Order of two Bloch levels at X in a rectangular lattice with plane group pm

A particle in the infinite continuum has H = −∇² + V, with

V = 0.6 C₁ − 0.4 C₂ + 0.8 C₃
C₁ = cos x
C₂ = sin y
C₃ = cos x cos y

The coordinates are the phases bᵢ·r of the cell's reciprocal basis, so ∇² = ∂x² + 2∂y², with energies in units of ħ²b₁²/2m. Reciprocal vectors G = (h, j) have integer entries, and |G|² = h² + 2j².

At Bloch vector k = (1/2, 0), sector A is odd under (x, y) → (−x, y). Sector B is even under (−x, y). Bound their lowest levels, E_A and E_B, and Δ = E_B − E_A.

Bounds are rounded outwards (lower ones down, upper ones up). Percentages, and bounds on Δ for this V, come from the printed numbers.

Term by term V ≥ −(0.6×1 + 0.4×1 + 0.8×1) = −1.8, and subdividing the cell proves V ≥ v = −1.5.

Sector A has symmetrized waves of kinetic energy 0.25, 2.25, 2.25, …, of which eight are needed.

function | kinetic energy t | mean square
f₁ = sin(x/2) | 0.25 | 1/2
f₂ = sin(3x/2) | 2.25 | 1/2
f₃ = sin(x/2) sin y | 2.25 | 1/4
f₄ = sin(x/2) cos y | 2.25 | 1/4
f₅ = sin(3x/2) sin y | 4.25 | 1/4
f₆ = sin(3x/2) cos y | 4.25 | 1/4
f₇ = sin(5x/2) | 6.25 | 1/2
f₈ = sin(5x/2) cos y | 8.25 | 1/4

C₁f₁ = −(1/2) f₁ + (1/2) f₂
C₂f₁ = f₃
C₃f₁ = −(1/2) f₄ + (1/2) f₆
Vf₁ = −0.3 f₁ + 0.3 f₂ − 0.4 f₃ − 0.4 f₄ + 0.4 f₆
C₁f₂ = (1/2) f₁ + (1/2) f₇
C₂f₂ = f₅
C₃f₂ = (1/2) f₄ + (1/2) f₈
Vf₂ = 0.3 f₁ + 0.4 f₄ − 0.4 f₅ + 0.3 f₇ + 0.4 f₈

So f₁ has energy θ = 0.25 − 0.3 = −0.05, and squared couplings (after normalization) w₂ = 0.3² = 0.09, w₃ = 0.4²/2 = 0.08, w₄ = 0.4²/2 = 0.08 and w₆ = 0.4²/2 = 0.08. Orthogonal to f₁ and f₂, H ≥ t + v ≥ 2.25 − 1.5 = 0.75. So E = −0.29 is a lower bound if the Schur complement of H − E on f₁ and f₂ is nonnegative. Each other function lowers that by at most the product of its couplings over t + v − E, which leaves 1/2 × [[a, b], [b, c]], with
a = 0.24 − 0.16/1.04 − 0.08/3.04 ≥ 0.0598
c = 2.54 − 0.08/1.04 − 0.08/3.04 − 0.09/5.04 − 0.08/7.04 ≥ 2.4075
|b| = |0.3 + 0.08/1.04| ≤ 0.377
As a > 0 and ac ≥ b², E_A ≥ −0.29. From above, f₁ + u f₂ has energy (−0.05 + 0.6 u + 2.25 u²)/(1 + u²), and u = −0.13 gives E_A ≤ −0.088.

Sector B starts at t = 0.25, 2.25, 2.25, …, of which eight are needed.

function | t | mean square
g₁ = cos(x/2) | 0.25 | 1/2
g₂ = cos(3x/2) | 2.25 | 1/2
g₃ = cos(x/2) cos y | 2.25 | 1/4
g₄ = cos(x/2) sin y | 2.25 | 1/4
g₅ = cos(3x/2) cos y | 4.25 | 1/4
g₆ = cos(3x/2) sin y | 4.25 | 1/4
g₇ = cos(5x/2) | 6.25 | 1/2
g₈ = cos(5x/2) cos y | 8.25 | 1/4

C₁g₁ = (1/2) g₁ + (1/2) g₂
C₂g₁ = g₄
C₃g₁ = (1/2) g₃ + (1/2) g₅
Vg₁ = 0.3 g₁ + 0.3 g₂ + 0.4 g₃ − 0.4 g₄ + 0.4 g₅
C₁g₂ = (1/2) g₁ + (1/2) g₇
C₂g₂ = g₆
C₃g₂ = (1/2) g₃ + (1/2) g₈
Vg₂ = 0.3 g₁ + 0.4 g₃ − 0.4 g₆ + 0.3 g₇ + 0.4 g₈

Here θ = 0.25 + 0.3 = 0.55, and w₂ = 0.3² = 0.09, w₃ = 0.4²/2 = 0.08, w₄ = 0.4²/2 = 0.08 and w₅ = 0.4²/2 = 0.08. Keeping g₁ and g₂, with E = 0.209 below 2.25 − 1.5:
a = 0.341 − 0.16/0.541 − 0.08/2.541 ≥ 0.0137
c = 2.041 − 0.08/0.541 − 0.08/2.541 − 0.09/4.541 − 0.08/6.541 ≥ 1.8295
|b| = |0.3 − 0.08/0.541| ≤ 0.1522
As a > 0 and ac ≥ b², E_B ≥ 0.209. From above, g₁ + u g₂ has energy (0.55 + 0.6 u + 2.25 u²)/(1 + u²), and u = −0.17 gives E_B ≤ 0.499.

So far 0.297 ≤ Δ ≤ 0.789, which already puts A lower. Now let P project on a sector's n functions of least kinetic energy, listed above or not. Ritz's upper bound ignores the rest. Schur's lower bound keeps the couplings to them, but lowers V to −1.5 among them. Aronszajn's lowers W = V + 1.5 ≥ 0 to WP(PWP)⁻¹PW, and also bounds the second level, which Temple's inequality needs.

sector | n | Ritz (upper) | Schur | Aronszajn | Temple | (upper − best lower)/splitting | time
A | 1 | −0.05 | −0.32 | −0.28 | −0.47 | 37% | 3 ms
A | 4 | −0.173 | −0.212 | −0.208 | −0.233 | 5.7% | 3 ms
A | 11 | −0.19909 | −0.19944 | −0.19942 | −0.20063 | 0.054% | 3 ms
A | 25 | −0.19938645 | −0.19938653 | −0.19938653 | −0.19938725 | 1.3×10⁻⁵% | 4 ms
B | 1 | 0.55 | 0.12 | 0.17 | −1.11 | 62% | 3 ms
B | 4 | 0.436 | 0.406 | 0.407 | 0.388 | 4.7% | 3 ms
B | 11 | 0.41702 | 0.41676 | 0.41676 | 0.41562 | 0.042% | 3 ms
B | 25 | 0.41679914 | 0.41679907 | 0.41679907 | 0.41679830 | 1.1×10⁻⁵% | 4 ms

Hence 0.61618552 ≤ Δ ≤ 0.61618567, and A is lower. Among all the levels at this k (uncertified), E_A is band 1 and E_B is band 2.

First-order perturbation theory gives Δ = 0.6. Second order gives −0.05 − 0.25/2 − 0.08/4 ≈ −0.1950 for A, which is provably too high, by about 0.71% of |Δ|. For B it gives 0.55 − 0.25/2 − 0.08/4 ≈ 0.4050, which is provably too low, by about 1.9% of |Δ|.

By Hellmann–Feynman, ⟨C⟩ is a level's slope in that term's amplitude. The means in the converged states are uncertified, and the last column is proved.

term | mean in f₁ | in state A | in g₁ | in state B | Δ without the term
C₁ | −1/2 | −0.64 | 1/2 | 0.34 | [−0.000001, 0.000001]
C₂ | 0 | 0.18 | 0 | 0.19 | [0.617, 0.618]
C₃ | 0 | −0.18 | 0 | −0.11 | [0.586, 0.587]